Four spin-½ fermions in a row of four wells, in one dimension

Four spin-½ fermions (ħ = m = 1) move in the continuum on the whole line, in the potential v(x) = −7 exp(−(x + 4.5)²/0.5625) − 6.5 exp(−(x + 1.5)²/0.5625) − 6 exp(−(x − 1.5)²/0.5625) − 6 exp(−(x − 4.5)²/0.5625). They have the Gaussian repulsion w(r) = 2 exp(−4r²). E is the lowest singlet, and E′ the lowest triplet.

Bounds, including those on v, orbital energies and Onsager's cost, are rounded outwards (lower ones down, upper ones up). Gaps come from the printed numbers.

Cutting the line at ±8 with Neumann conditions can only lower E, and v ≥ −0.001 outside. With one, two, three or four particles out there, their repulsion dropped and the rest bounded as below, the energy is at least −13.309 − 0.001 = −13.310, −9.274 − 2 × 0.001 = −9.276, −4.842 − 3 × 0.001 = −4.845 or −4 × 0.001 = −0.004. So a lower bound for |x| < 8 holds on the whole line, up to −13.310.

Inside the cuts, orbitals 1 to 4 have energies of at least −4.842, −4.433, −4.035, −4.019. Dropping w gives E ≥ −2 × 4.842 − 2 × 4.433 = −18.550.

Onsager: w is positive definite, so the four particles with countercharges 1, 0.7, 0.4 and 0.4 at −4.5, −1.5, 1.5 and 4.5 have energy ≥ 0, self-terms included. In place of their repulsion, v gains w(|x + 4.5|) + 0.7w(|x + 1.5|) + 0.4w(|x − 1.5|) + 0.4w(|x − 4.5|), at a cost of ½(4 + 1² + 0.7² + 0.4² + 0.4²)w(0) + 1.14w(3) + 0.68w(6) + 0.4w(9) ≤ 5.811. The new levels inside the cuts give E ≥ −2 × 3.515 − 2 × 3.503 − 5.811 = −19.847, worse than dropping w.

A preliminary trial state gives E ≤ −17.32. Bazley's inequality w ≥ P[P(w + c)⁻¹P]⁻¹P − c holds for any projection P and shift c > 0. If P keeps the orbital products with energy under the cutoff −17.32 + 6c, all others stay at or above −17.32, and a finite matrix gives the bound. Projected singly, the pairs in the orbitals (1,1,2,2), even or odd under exchange, would trade means for harmonic means:
pair | number | ⟨w⟩ | 1/⟨1/(w + 0.1)⟩ − 0.1
(1,1) even | 1 | 1.125 | 0.460
(1,2) odd | 3 | 0.000554 − 0.000475 ≈ 0.000079 | 0.000028
(1,2) even | 1 | 0.000554 + 0.000475 ≈ 0.001029 | 0.000097
(2,2) even | 1 | 1.105 | 0.435
First order is about −18.550 + 1.125 + 3 × 0.000079 + 0.001029 + 1.105 ≈ −16.319. The cutoff −16.72 keeps 17 singlets and gives −17.690. That matrix's lowest state has under 0.001 of its weight in the configurations below. They are the best trial state's main ones in the first eight orbitals, and have these uncertified weights.
orbitals | energy | in the best trial state
(1,2,3,3) | −4.842 − 4.433 − 2 × 4.035 = −17.345 | 0.4668
(1,2,4,4) | −4.842 − 4.433 − 2 × 4.019 = −17.313 | 0.4319
(1,2,3,4) | −4.842 − 4.433 − 4.035 − 4.019 = −17.329 | 0.0987
(1,1,3,3) | −2 × 4.842 − 2 × 4.035 = −17.754 | 0.0006
(1,2,2,3) | −4.842 − 2 × 4.433 − 4.035 = −17.743 | 0.0006
(1,1,4,4) | −2 × 4.842 − 2 × 4.019 = −17.722 | 0.0005
(1,2,2,4) | −4.842 − 2 × 4.433 − 4.019 = −17.727 | 0.0005
all others | – | 0.0004

Rayleigh–Ritz with walls at ±8 gives upper bounds, and gaps are relative to w's effect, 1.22.
c | cutoff | Neumann states | lower | upper | gap | time
0.1 | −16.72 | 17 | −17.69 | −17.32 | 30% | 30 ms
0.5 | −14.32 | 44 | −17.402 | −17.326 | 6.2% | 40 ms
1 | −11.32 | 246 | −17.32700 | −17.32672 | 0.023% | 0.13 s
1.5 | −8.32 | 836 | −17.326853 | −17.326758 | 0.0078% | 0.49 s
With fewer states, Neumann cuts at ±5 give −19.083 inside but only −19.217 outside, and walls there give −15.757. Neumann cuts at ±6 give −17.341 inside and −13.448 outside, and walls there give −17.313. Altogether −17.326853 ≤ E ≤ −17.326758.

The same method encloses the other states.
state | bound without w (inside the cuts) | main orbitals and weight | lower | upper | minus E
lowest triplet | −18.152 | (1,2,3,4), 39% | −17.326704 | −17.326617 | [0.000054, 0.000236]
lowest quintet | −17.329 | (1,2,3,4), over 99% | −17.326155 | −17.326122 | [0.000603, 0.000731]
The ratio of the quintet's excitation energy to the triplet's lies in [2.5, 13.6].

Other repulsions give:
w | E | E′ − E (≥ 0 by Lieb–Mattis)
0.2 exp(−4r²) | [−18.3281, −18.3251] | [0.2846, 0.2912]
0.5 exp(−4r²) | [−18.012, −17.995] | [0.106, 0.144]
exp(−4r²) | [−17.658, −17.592] | [0, 0.067]
3 exp(−4r²) | [−17.32666, −17.32635] | [0, 0.00040]